Moment hierarchy for a compass-type model on the J₁–J₂–J₃ square lattice, K = (−1, −0.5, −0.6)

Spins 1/2 with Pauli matrices σ = (X, Y, Z) sit on the infinite J₁–J₂–J₃ square lattice. Its 2D cell has two sites (A1, A2), and A2(1,0) is A2 shifted by (1,0) cells. Each cell's twelve bonds form three symmetry classes:
class 1, K₁ = −1: x-bonds A1–A2, A1–A2(1,0), A1–A2(0,1), A1–A2(1,1) (first neighbours, making a connected net)
class 2, K₂ = −0.5: x-bonds A1–A1(1,0), A1–A1(0,1), A2–A2(1,0), A2–A2(0,1) (second neighbours, making separate nets)
class 3, K₃ = −0.6: y-bonds A1–A1(1,−1), A2–A2(1,1); z-bonds A1–A1(1,1), A2–A2(1,−1) (third neighbours, making separate nets)
H = Σ K σᵞᵢσᵞⱼ counts each bond once. Here γ is the bond's own axis. Bound the ground-state energy per site, e.

Bounds and proved ranges are rounded outwards (lower ends down, upper ends up). Gaps and percentages come from the printed numbers.

Let k₁, k₂, k₃ be the means of ⟨σᵞσᵞ⟩ over each class. Then e = −2k₁ − k₂ − 1.2 k₃. A symmetry that permutes the bonds' axes permutes X, Y and Z with them, by a rotation that includes time reversal if the permutation is odd. Squares give a first bound. Products are symmetrized, so that anticommuting strings cancel, and a string outside H is bounded by ±1.
Call A1 site 0 and A2, A2(1,0), A2(0,1), A2(1,1), A1(1,0), A1(−1,0), A1(0,1), A1(0,−1), A1(1,−1), A1(−1,1), A1(1,1), A1(−1,−1) sites 1 to 12, with T₁ = X₀X₁+X₀X₂+X₀X₃+X₀X₄, T₂ = X₀X₅+X₀X₆+X₀X₇+X₀X₈ and T₃ = Y₀Y₉+Y₀Y₁₀+Z₀Z₁₁+Z₀Z₁₂. For V = −6.38 + T₁ + 0.57 T₂ + 0.49 T₃,
  0 ≤ V² = 40.7044 − 12.76 T₁ − 7.2732 T₂ − 6.2524 T₃ + T₁² + 1.14 T₁T₂ + 0.98 T₁T₃ + 0.3249 T₂² + 0.5586 T₂T₃ + 0.2401 T₃².
On average T₁ = 4k₁, T₂ = 4k₂, T₃ = 4k₃, T₁² ≤ 8 + 8k₂, T₁T₂ ≤ 8 + 8k₁, T₁T₃ = 0, T₂² ≤ 16, T₂T₃ = 0 and T₃² ≤ 8, so −41.92 k₁ − 21.0928 k₂ − 25.0096 k₃ ≥ −64.9436.
Multiplying by 0.04741 gives e ≥ −3.07898 + R, with the remainder R = −0.01258 k₁ + 0.00001 k₂ − 0.0143 k₃ (rounded away from zero). Since k₁ ≤ 1, k₂ ≥ −1 and k₃ ≤ 1, R ≥ −0.02689. So e ≥ −3.1059.

Any state bounds e from above. These repeat a unit along the given cell vectors, perhaps with commuting or disjoint gates on top, so that interval arithmetic can evaluate them on the infinite lattice.
optimized unit | repeated by | e ≤
two unentangled spins | (1,0) (0,1) | −3 + 10⁻⁶
two spins with 12 commuting gates exp(−iθSᶻSᶻ), one a bond, in local axes | (1,0) (0,1) | −3.0298
one 16-site cluster | (2,−2) (1,3) | −3.0150
one 16-site cluster joined by four 4-site gates | (3,−2) (1,2) | −3.0178

The matrix ⟨P†Q⟩ over any list of operators is positive semidefinite in every state. A ground state averaged over symmetries keeps its energy, so entries can be equated under translations and 16 point operations, and many vanish or coincide by spin symmetries and time reversal. Optimizing over the remaining entries, or moments, is a semidefinite program, whose dual certificate is verified in interval arithmetic. The list is centred on A1, with 1 included, and reach is the sum of an operator's sites' distances from the centre, in bonds. For example, with A1, A2, A1(1,0), A1(1,−1) as sites 0 to 3, the matrix's real part includes
P \ Q | X₀ | X₁ | X₂ | iZ₀Y₃
X₀ | 1 | k₁ | k₂ | k₃
X₁ | k₁ | 1 | ⟨X₁X₂⟩ | 0
X₂ | k₂ | ⟨X₁X₂⟩ | 1 | 0
iZ₀Y₃ | k₃ | 0 | 0 | 1

rung | operators added (how many) | moments | e ≥ | relative gap to −3.0298 | uncertified k₁, k₂, k₃ | seconds
1 | X, Y, Z to reach 1 (39); H's own bond strings to reach 1 (12) | 13 | −3.0799 | 1.7% | 0.97, 0.97, 0.13 | <0.1
2 | X, Y, Z to reach 2 (123); H's own bond strings to reach 2 (42) | 90 | −3.0799 | 1.7% | 0.97, 0.97, 0.13 | <0.1
3 | other Pauli strings on bonds to reach 2 (336) | 272 | −3.0343 | 0.15% | 0.99, 0.99, 0.06 | 0.1
4 | products of spins two steps apart to reach 2 (576) | 1220 | −3.0312 | 0.046% | 0.99, 0.99, 0.05 | 1
5 | three-spin products to reach 2 (1782) | 1220 | −3.0303 | 0.017% | 0.99, 0.99, 0.05 | 2
6 | X, Y, Z to reach 3 (255); H's own bond strings to reach 4 (178); other Pauli strings on bonds to reach 4 (1424) | 5307 | −3.0302 | 0.013% | 0.99, 0.99, 0.05 | 77
Three-spin products live on connected triples.

Starting from rung 5's −3.0303, each group of operators is either dropped or extended by one shell, and the extensions' gains were used to choose rung 6:
operators | e ≥ if dropped | next reach (how many) | moments | e ≥ if extended
X, Y, Z | −3.0303 | 3 (255) | 2914 | −3.0303
H's own bond strings | −3.0303 | 3 (114) | 1637 | −3.0302
other Pauli strings on bonds | −3.0303 | 3 (912) | 2531 | −3.0302
products of spins two steps apart | −3.0305 | not run | – | –
three-spin products | −3.0312 | not run | – | –

Rung 6 raises the −3.1059 worked out above to −3.0302, with a separate certificate that isn't printed. So −3.0302 ≤ e ≤ −3.0298. Minimizing and maximizing a mean under rung 5 and e ≤ −3.0298 bounds it too.
symmetry-averaged mean | rung 6, uncertified | best trial state | proved range
k₁ | 0.990 | 0.990 | 0.987 to 0.993
k₂ | 0.990 | 0.990 | 0.987 to 0.993
k₃ | 0.050 | 0.050 | 0.044 to 0.057

At other values of K₃, rung 5 and a state with commuting gates, its repeating unit and angles chosen afresh for each row, give these bounds, beside the rung's uncertified means:
K₃ | e ≥ | e ≤ | relative gap | k₁ | k₂ | k₃
−1.2 | −3.1243 | −3.1182 | 0.20% | 0.96 | 0.95 | 0.11
−1 | −3.0853 | −3.0824 | 0.094% | 0.97 | 0.97 | 0.09
−0.8 | −3.0541 | −3.0529 | 0.039% | 0.98 | 0.98 | 0.07
−0.4 | −3.0134 | −3.0133 | 0.0033% | 1.00 | 1.00 | 0.03
−0.2 | −3.0034 | −3.0033 | 0.0033% | 1.00 | 1.00 | 0.02
0.2 | −3.0034 | −3.0033 | 0.0033% | 1.00 | 1.00 | −0.02